Delsarte–Yudin bounds for 66 particles on the sphere S² with the image-screened repulsion 1/r − 1/√(r² + 0.0625)

N = 66 classical particles lie on the unit sphere in ℝ³, and r is the chord between two. The energy E sums 1/r − 1/√(r² + 0.0625) over all 2145 pairs, and E₀ is its minimum.

Bounds are rounded outwards (lower ones down, upper ones up). Gaps come from the printed bounds, and shares of the gap are rounded so that they add up.

Write 1/r − 1/√(r² + 0.0625) as f(t), with t = x·y = 1 − r²/2. The zonal polynomials of S² are P₁ = t, P₂ = (3t² − 1)/2, P₃ = (5t³ − 3t)/2, P₄ = (35t⁴ − 30t² + 3)/8, P₅ = (63t⁵ − 70t³ + 15t)/8, P₆ = (231t⁶ − 315t⁴ + 105t² − 5)/16, P₇ = (429t⁷ − 693t⁵ + 315t³ − 35t)/16, … By the addition theorem, each structure factor S_k = 1 + (1/33) Σ_pairs P_k(t) is a sum of squares. For h = Σ c_k P_k,
E = 2178 c₀ − 33 h(1) + Σ_pairs (f − h) + 33 Σ_(k≥1) c_k S_k,
so E₀ ≥ 2178 c₀ − 33 h(1) if h ≤ f and c₁, c₂, … ≥ 0.

Where should h touch f? The uniform moments are ⟨t^j⟩ = 0, 1/3, 0, 1/5, 0, 1/7, 0, 1/9, 0, … If S₁ to S_m vanished, a particle's 65 partners would have Σ t^j = 66⟨t^j⟩ − 1 = −1, 21, −1, 61/5, −1, 59/7, −1, 19/3, −1, … up to j = m. Rule m, the Gauss or Radau quadrature for these sums, puts w partners at each root t of a polynomial. As f's derivatives are nonnegative, its Hermite interpolant there is an h ≤ f. Each has c_k ≥ 0, and proves E₀ ≥ 33 Σ w f. The last column is the rule's own 1 + Σ w P_(m+1)(t), which no real configuration can make negative. The table skips some m, and its entries are calculated from the unrounded t and w.
m | polynomial | t (w) | f(t) | lower bound | S_(m+1)
1 | 65t + 1 | −0.015 (65) | 0.01056 | 22.6 | −31
2 | (t + 1)(16t − 5) | −1 (16.24), 5/16 (48.76) | 0.003861, 0.01875 | 32.2 | −34
3 | 31t² + t − 10 | −0.584 (32.46), 0.552 (32.54) | 0.005460, 0.03503 | 43.4 | −24
4 | (t + 1)(25t² − 9t − 5) | −1 (7.21), −0.302 (33.25), 0.662 (24.54) | 0.003861, 0.007305, 0.05262 | 51.5 | −25
7 | 875t⁴ + 70t³ − 720t² − 30t + 69 | −0.864 (11.23), −0.354 (21.07), 0.312 (21.1), 0.826 (11.6) | 0.004287, 0.006893, 0.01872, 0.1347 | 70.9 | −16
10 | (t + 1)(693t⁵ − 210t⁴ − 630t³ + 140t² + 105t − 10) | −1 (1.77), −0.809 (10.21), −0.410 (15.52), 0.089 (16.69), 0.557 (13.52), 0.877 (7.29) | 0.003861, 0.004482, 0.006489, 0.01239, 0.03559, 0.2151 | 79.48 | −12
13 | degree 7 | −0.954 (3.87), −0.765 (8.41), −0.458 (11.6), −0.081 (12.97), 0.308 (12.34), 0.648 (9.86), 0.891 (5.96) | 0.003997, 0.004649, 0.006176, 0.009625, 0.01855, 0.04965, 0.2526 | 81.632 | −1.8
14 | degree 8 | −1 (0.69), −0.921 (4.5), …, 0.316 (12.07), 0.650 (9.74), 0.891 (5.93) | 0.003861, 0.004100, …, 0.01888, 0.05011, 0.2532 | 81.659 | 9.3
At m = 15, the rule has a root outside (−1, 1). Rule 14 has S₁₆ = 11, S₁₇ = −8.5, S₁₈ = 0.099, S₁₉ = 0.052, S₂₀ = −0.049.

For an explicit h of degree 7, round the nodes to −0.9, −0.9, −0.4, −0.4, 0.3, 0.3, 0.8, 0.8 (doubled where h is tangent). Calculated unrounded and shown to 4 decimals, f's divided differences are
order 0: 0.0042, 0.0042, 0.0066, 0.0066, 0.0183, 0.0183, 0.1107, 0.1107
order 1: 0.0033, 0.0048, 0.007, 0.0167, 0.0383, 0.1849, 0.7735
order 2: 0.003, 0.0043, 0.0139, 0.0308, 0.2933, 1.1773
order 3: 0.0026, 0.008, 0.0241, 0.2187, 1.768
order 4: 0.0045, 0.0134, 0.1621, 1.2911
order 5: 0.0074, 0.0875, 0.9408
order 6: 0.0471, 0.502
order 7: 0.2676
h = 0.0042 + 0.0033(t + 0.9) + 0.003(t + 0.9)² + 0.0026(t + 0.9)²(t + 0.4) + 0.0045(t + 0.9)²(t + 0.4)² + 0.0074(t + 0.9)²(t + 0.4)²(t − 0.3) + 0.0471(t + 0.9)²(t + 0.4)²(t − 0.3)² + 0.2676(t + 0.9)²(t + 0.4)²(t − 0.3)²(t − 0.8)
= 0.0088 + 0.0178t + 0.0588t² + 0.015t³ − 0.2092t⁴ − 0.075t⁵ + 0.3682t⁶ + 0.2676t⁷
= 0.0391 + 0.0839 P₁ + 0.095 P₂ + 0.0862 P₃ + 0.0669 P₄ + 0.0454 P₅ + 0.0255 P₆ + 0.01 P₇.
Here f − h = (t + 0.9)²(t + 0.4)²(t − 0.3)²(t − 0.8)² f⁽⁸⁾(ξ)/40320 ≥ 0, h(1) = 0.452 and E₀ ≥ 70.

Rule 14 violates S₁₇ ≥ 0. Linear programs go further, with h ≤ f proved in interval arithmetic.
degree | k > 14 held at S_k ≈ 0 | nearest shells t (w) with w ≥ 0.01, uncertified | lower bound | next S_k ≤ −0.002 (k ≤ 38) | seconds
17 | 17 | 0.319 (11.91), 0.651 (9.7), 0.891 (5.93) | 81.665 | S₁₈ = −7.0 | 0.06
18 | 17, 18 | 0.326 (11.48), 0.652 (9.62), 0.891 (5.92) | 81.674 | S₁₉ = −7.2 | 0.06
19 | 17, 18, 19 | 0.364 (8.63), 0.656 (9.32), 0.891 (5.88) | 81.704 | S₂₀ = −3.9 | 0.06
20 | 17, 18, 19, 20 | 0.408 (5.59), 0.659 (9.08), 0.891 (5.87) | 81.714 | S₂₁ = −5.9 | 0.1
38 | 17, 18, 19, 20, 21, 22, 23, 24, 25, 33, 34, 35, 36, 37, 38 | 0.597 (5.41), 0.692 (4.99), 0.892 (5.76) | 81.788 | – | 0.1

The best of 1000 numerical descents has, numerically, the point group C2, 33 kinds of site and the Delaunay coordinations 5 (×12), 6 (×54), with t from −0.997 to 0.908. Its verified energy gives 81.788 ≤ E₀ ≤ 82.123. Relative to the upper bound, the gap is 72% at degree 1, 61% at 2, 47% at 3, 37% at 4, 14% at 7, 3.2% at 10, 0.60% at 13, 0.57% at 14, 0.56% at 17, 0.55% at 18, 0.51% at 19, 0.50% at 20 and 0.41% at 38.

Of the remaining gap of 0.335, Σ (f − h) supplies 53.5% (all shares are uncertified, and from unrounded values). Here the trial's pairs are assigned to the relaxed optimum's nearest shell in t, for the first 7 of 15:
r | partners, relaxed | partners, trial | share of gap
0.464 | 5.76 | 5.82 | 40.3%
0.785 | 4.99 | 5 | 2.9%
0.898 | 5.41 | 5.36 | 0.1%
1.088 | 0.49 | 1.64 | under 0.1%
1.160 | 8.16 | 6.73 | under 0.1%
1.274 | 4.22 | 4.73 | under 0.1%
1.412 | 2.59 | 3.03 | under 0.1%
The S_k supply 46.5%, with 23.0% from those that the next table leaves out. Forbidding P_k at degree 38 adds the last column to the relative gap. A 0 means zero within the solvers' tolerance.
k | c_k | relaxed S_k | trial S_k | share of gap | loss
1 | 0.129 | 0 | 3.9×10⁻⁷ | under 0.1% | 86%
2 | 0.163 | 0 | 0.00022 | 0.4% | 68%
11 | 0.0152 | 0 | 0.034 | 5.1% | 2.3%
12 | 0.00674 | 0 | 0.033 | 2.2% | 1.1%
13 | 0.00253 | 0 | 0.14 | 3.5% | 0.31%
14 | 0 | 1.8 | 3.6 | 0% | 0
15 | 0 | 9.6 | 6.4 | 0% | 0
16 | 0 | 1.5 | 1.6 | 0% | 0
17 | 0.00107 | 0 | 0.25 | 2.6% | 0.099%
18 | 0.00122 | 0 | 0.40 | 4.9% | 0.073%
19 | 0.00177 | 0 | 0.27 | 4.8% | 0.077%

No slack term can exceed the gap, so a ground state has every r ≥ 0.26 (by interval bounds on the last f − h; the trial's least is 0.429) and S₁ ≤ 0.335/(33c₁) ≤ 0.079, or |Σx| ≤ 2.3.